Ground-state positivity for the transverse-field Ising model on a triangle with three tails

Each site has a spin ½ with Pauli matrices X, Y, Z, and a string is a product of these. Without a trial state, bound ⟨O⟩ from below in every ground state, for
  (a) H = 2Z₁Z₂ + 2Z₁Z₃ + 2Z₁Z₄ + 2Z₂Z₃ + 2Z₂Z₅ + 2Z₃Z₆ − 3X₁ − 3X₂ − 3X₃ − 3X₄ − 3X₅ − 3X₆
    O = X₅
  (b) H = Z₁Z₂ + Z₁Z₃ + Z₁Z₄ + Z₂Z₃ + Z₂Z₅ + Z₃Z₆ − 2X₁ − 2X₂ − 2X₃ − 2X₄ − 2X₅ − 2X₆
    O = −Z₁Z₄
  (c) H = −3Z₁Z₂ − 3Z₁Z₃ − 4Z₁Z₄ − 3Z₂Z₃ − 4Z₂Z₅ − 4Z₃Z₆ − 2X₁ − 2X₂ − 2X₃ − 3X₄ − 3X₅ − 3X₆
    O = X₁
  (d) H = −Z₁Z₂ − Z₁Z₃ − Z₁Z₄ − Z₂Z₃ − Z₂Z₅ − Z₃Z₆ − X₁ − X₂ − X₃ − 2X₄ − 2X₅ − 2X₆
    O = X₁

Lower bounds are rounded down. Percentages come from the rounded numbers as printed.

(a) No operator A can lower a ground state's energy E₀, so ⟨A†[H, A]⟩ = ⟨A†(H − E₀)A⟩ ≥ 0. Write Re for the Hermitian part. Squares have nonnegative means in any state. Take
  A₁ = 9Z₅ − 7iY₅
    [H, A₁] = −28Z₂X₅ + 54iY₅ − 42Z₅
    Re(A₁†[H, A₁]) = −756 − 196Z₂Z₅ + 780X₅
  A₂ = 4X₅ + 6Z₂Z₅ − 7iZ₂Y₅
    A₂†A₂ = 101 + 56Z₂Z₅ − 84X₅
Let W = 2Re(A₁†[H, A₁]) + 7A₂†A₂, and compare it with O term by term:
operator | coefficient in W | in 972·O
X₅ | 2·780 + 7·(−84) = 972 | 972
Z₂Z₅ | 2·(−196) + 7·56 = 0 | 0
1 | 2·(−756) + 7·101 = −805 | 0
So 972·O = W + 805. As ⟨W⟩ ≥ 0, ⟨O⟩ ≥ 805/972 ≥ 0.8281.

Numerically (uncertified) the mean is 0.942, of which the bound proves 88%.

(b) A commutator with H has mean 0 in any eigenstate. Take
  A₁ = 4X₄ − iZ₁Y₄
    [H, A₁] = 8iZ₁Y₄ − 2X₄ + 4Y₁Y₄ − 4Z₁Z₄
    Re(A₁†[H, A₁]) = −16 − 34Z₁Z₄ + 4X₁ + 4X₄
  A₂ = 6Z₁Z₄ + 2X₁ − 3iY₁Z₄ − 4iZ₁Y₄
    A₂†A₂ = 65 − 36X₁ − 48X₄ + 12Z₁Z₄ − 16Y₁Y₄ + 24X₁X₄
  i[H, Z₁Y₄]/2 = X₄ − 2Y₁Y₄ + 2Z₁Z₄, whose mean is 0
Let W = 14Re(A₁†[H, A₁]) + A₂†A₂ − 8(i[H, Z₁Y₄]/2):
operator | in W | in 480·O
Z₁Z₄ | 14·(−34) + 12 − 8·2 = −480 | −480
X₁ | 14·4 − 36 = 20 | 0
X₄ | 14·4 − 48 − 8 = 0 | 0
Y₁Y₄ | −16 − 8·(−2) = 0 | 0
X₁X₄ | 24 | 0
1 | 14·(−16) + 65 = −159 | 0
So 480·O = W + 159 − 20X₁ − 24X₁X₄. As ⟨W⟩ ≥ 0 and no string's mean exceeds 1 in size, ⟨O⟩ ≥ (159 − 20 − 24)/480 = 23/96 ≥ 0.2395.

Numerically the mean is 0.251, of which the bound proves 95%.

(c) Take
  A₁ = 5Z₁ − iY₁
    [H, A₁] = 6X₁Z₂ + 6X₁Z₃ + 8X₁Z₄ + 20iY₁ − 4Z₁
    Re(A₁†[H, A₁]) = −40 + 6Z₁Z₂ + 6Z₁Z₃ + 8Z₁Z₄ + 104X₁
Let W = 7Re(A₁†[H, A₁]):
operator | in W | in 728·O
X₁ | 7·104 = 728 | 728
Z₁Z₂ | 7·6 = 42 | 0
Z₁Z₃ | 7·6 = 42 | 0
Z₁Z₄ | 7·8 = 56 | 0
1 | 7·(−40) = −280 | 0
So 728·O = W + 280 − 42Z₁Z₂ − 42Z₁Z₃ − 56Z₁Z₄. Thus ⟨O⟩ ≥ (280 − 42 − 42 − 56)/728 = 5/26 ≥ 0.1923.

Numerically the mean is 0.272, of which the bound proves 71%.

(d) Take
  A₁ = Y₁ + 3iZ₁
    [H, A₁] = 2iX₁Z₂ + 2iX₁Z₃ + 2iX₁Z₄ − 2iZ₁ − 6Y₁
    Re(A₁†[H, A₁]) = −12 + 2Z₁Z₂ + 2Z₁Z₃ + 2Z₁Z₄ + 20X₁
Let W = Re(A₁†[H, A₁]):
operator | in W | in 20·O
X₁ | 20 | 20
Z₁Z₂ | 2 | 0
Z₁Z₃ | 2 | 0
Z₁Z₄ | 2 | 0
1 | −12 | 0
So 20·O = W + 12 − 2Z₁Z₂ − 2Z₁Z₃ − 2Z₁Z₄. Thus ⟨O⟩ ≥ (12 − 2 − 2 − 2)/20 = 3/10 = 0.3.

Numerically the mean is 0.594, of which the bound proves 51%.